Density-matrix conditions for a seven-site cluster with 11 bonds in the Hubbard model

The seven sites have one orbital each, and the 11 bonds are 1–2–…–7, 1–5, 2–4, 2–5, 2–7 and 4–6. The Hamiltonian is H = −t Σ hᵢⱼ + U Σ nᵢ↑nᵢ↓, where hᵢⱼ = Σσ (c†ᵢσ cⱼσ + h.c.) hops along a bond. Here t = −1 and U = 3, so energies are in units of |t|.

We bound E₀, the lowest energy of this finite lattice model with seven electrons and any spin, by minimizing ⟨H⟩ under conditions that every two-electron density matrix obeys. The dual solutions are verified in interval arithmetic.

Bounds are rounded outwards (lower ones down, upper ones up, after a tiny safety margin that can shift even round values). Gaps, gains and their percentages come from the printed numbers.

The one-electron levels are −2.232, −1.618, −1.244, 0.274, 0.618, 0.766 and 3.436, so seven free electrons leave an open shell, with one in the orbital at 0.274. The best determinant found gives E₀ ≤ −5.049 and a Lanczos vector of spin 1/2 over 1225 determinants gives E₀ ≤ −5.762, a correlation energy of 0.713.

Averaged over spin rotations and the symmetry (1↔3, 4↔5), the one- and two-electron density matrices have 365 distinct entries, which fix ⟨H⟩ and are tied by ⟨Σnᵢ⟩ = 7 and ⟨c†c(Σnᵢ − 7)⟩ = 0. Condition D asks for ⟨A†A⟩ ≥ 0 for every combination A of products cc, which gives blocks of 28 singlet and 21 triplet pairs. Alone, it lets all 21 electron pairs take the ground state of two electrons with the one-body terms divided by 6. That energy is at least −0.5999 for a singlet and −0.6417 for a triplet, so E₀ ≥ 21×(−0.6417) = −13.4757. This puts 3.50 electrons in one orbital.

Q does the same for c†c†, and G for c†c less a constant, with 49 charge and 49 spin operators. T1 and T2 ask for ⟨A†A + AA†⟩ ≥ 0 with A made of ccc or of c†cc, in which three-electron terms cancel; T2 has 343 spin-½ and 147 spin-3/2 operators. Symmetry splits the blocks further.

conditions | largest block | seconds | E₀ ≥ | gap/correlation energy
DQ | 18 | 0.1 | −6.958 | 168%
DG | 29 | 0.2 | −6.230 | 66%
DQG | 29 | 0.3 | −6.144 | 54%
DQG + T1 | 60 | 0.6 | −5.926 | 23%
DQG + T2 terms within a bond | 44 | 0.3 | −6.143 | 53%
DQG + T2 terms on any two sites | 77 | 0.4 | −6.065 | 42%
DQG + T1 + T2 | 185 | 3.8 | −5.860 | 14%
DQG at Sᶻ = ½, without the spin average | 57 | 1.7 | −6.030 | 38%

The optima found violate the missing conditions by these lowest eigenvalues, for A with a unit vector of coefficients over distinct products of spin orbitals.

optimum | Q (singlet, triplet) | G (charge, spin) | T1 (spin ½, 3/2) | T2 (spin ½, 3/2)
D | −2.5, −0.75 | −8.8, −1.8 | −2.5, −0.75 | −8.8, −1.8
DQ | imposed | −0.21, −0.23 | −0.099, −0.068 | −0.31, −0.28
DG | −0.038, −0.024 | imposed | −0.056, −0.041 | −0.081, −0.058
DQG | imposed | imposed | −0.048, −0.028 | −0.060, −0.040
DQG + T1 | imposed | imposed | imposed | −0.012, −0.017

A most violated T2 operator at the DQG optimum has 0.2%, 49.9% and 49.9% of its weight on one, two and three sites. Of the 0.284 that T1 and T2 gain together, T1 alone brings 77% and T2 within bonds 0.4%. Taking one block out of DQG lowers its unrounded bound by 0.200 for G's spin block, 0.070 for D's singlets, 0.060 for Q's singlets, 0.058 for G's charge block and 0.007 for Q's triplets, and by under 0.001 for D's triplets. Some of the uncertified optimal moments compare with the symmetry-averaged trial state's as follows.

moment | DQ | DQG | all five | trial state
⟨n₁⟩ | 0.963 | 0.958 | 0.958 | 0.950
⟨n₂⟩ | 1.052 | 1.040 | 1.050 | 1.054
⟨n₄⟩ | 1.041 | 1.051 | 1.047 | 1.046
⟨n₆⟩ | 0.942 | 0.937 | 0.930 | 0.919
⟨n₇⟩ | 0.997 | 1.005 | 1.011 | 1.036
⟨n₁↑n₁↓⟩ | 0.072 | 0.107 | 0.121 | 0.128
⟨n₂↑n₂↓⟩ | 0.122 | 0.156 | 0.189 | 0.204
⟨n₄↑n₄↓⟩ | 0.109 | 0.156 | 0.178 | 0.189
⟨n₆↑n₆↓⟩ | 0.071 | 0.106 | 0.122 | 0.131
⟨n₇↑n₇↓⟩ | 0.059 | 0.080 | 0.095 | 0.104
⟨h₁₂⟩ | −0.966 | −0.971 | −1.004 | −1.045
⟨h₁₅⟩ | −1.175 | −1.083 | −1.112 | −1.139
⟨h₂₄⟩ | −0.479 | −0.480 | −0.478 | −0.493
⟨h₂₇⟩ | −0.429 | −0.539 | −0.495 | −0.417
⟨h₄₅⟩ | −0.457 | −0.555 | −0.511 | −0.463
⟨S₁·S₂⟩ | −0.343 | −0.201 | −0.199 | −0.199
⟨S₁·S₅⟩ | −0.506 | −0.251 | −0.249 | −0.243
⟨S₂·S₄⟩ | −0.024 | −0.014 | 0.006 | 0.013
⟨S₂·S₇⟩ | −0.009 | −0.071 | −0.026 | 0.020
natural occupation 3 | 1.875 | 1.857 | 1.863 | 1.887
natural occupation 4 | 0.973 | 0.898 | 0.930 | 0.995
natural occupation 5 | 0.138 | 0.206 | 0.190 | 0.138

As U varies, the first three rungs give these lower bounds.

U | best determinant | trial spin | E₀ ≤ | DQ | DG | DQG | last gap/correlation energy
−4 | −17.605 | 1/2 | −18.369 | −84.001 | −19.666 | −19.572 | 157%
1 | −8.231 | 1/2 | −8.318 | −8.576 | −8.390 | −8.370 | 60%
2 | −6.600 | 1/2 | −6.937 | −7.655 | −7.182 | −7.126 | 56%
4 | −3.806 | 1/2 | −4.792 | −6.410 | −5.476 | −5.369 | 59%
8 | −1.977 | 1/2 | −2.604 | −4.988 | −3.623 | −3.496 | 142%
16 | −0.998 | 1/2 | −1.380 | −3.551 | −2.112 | −2.025 | 169%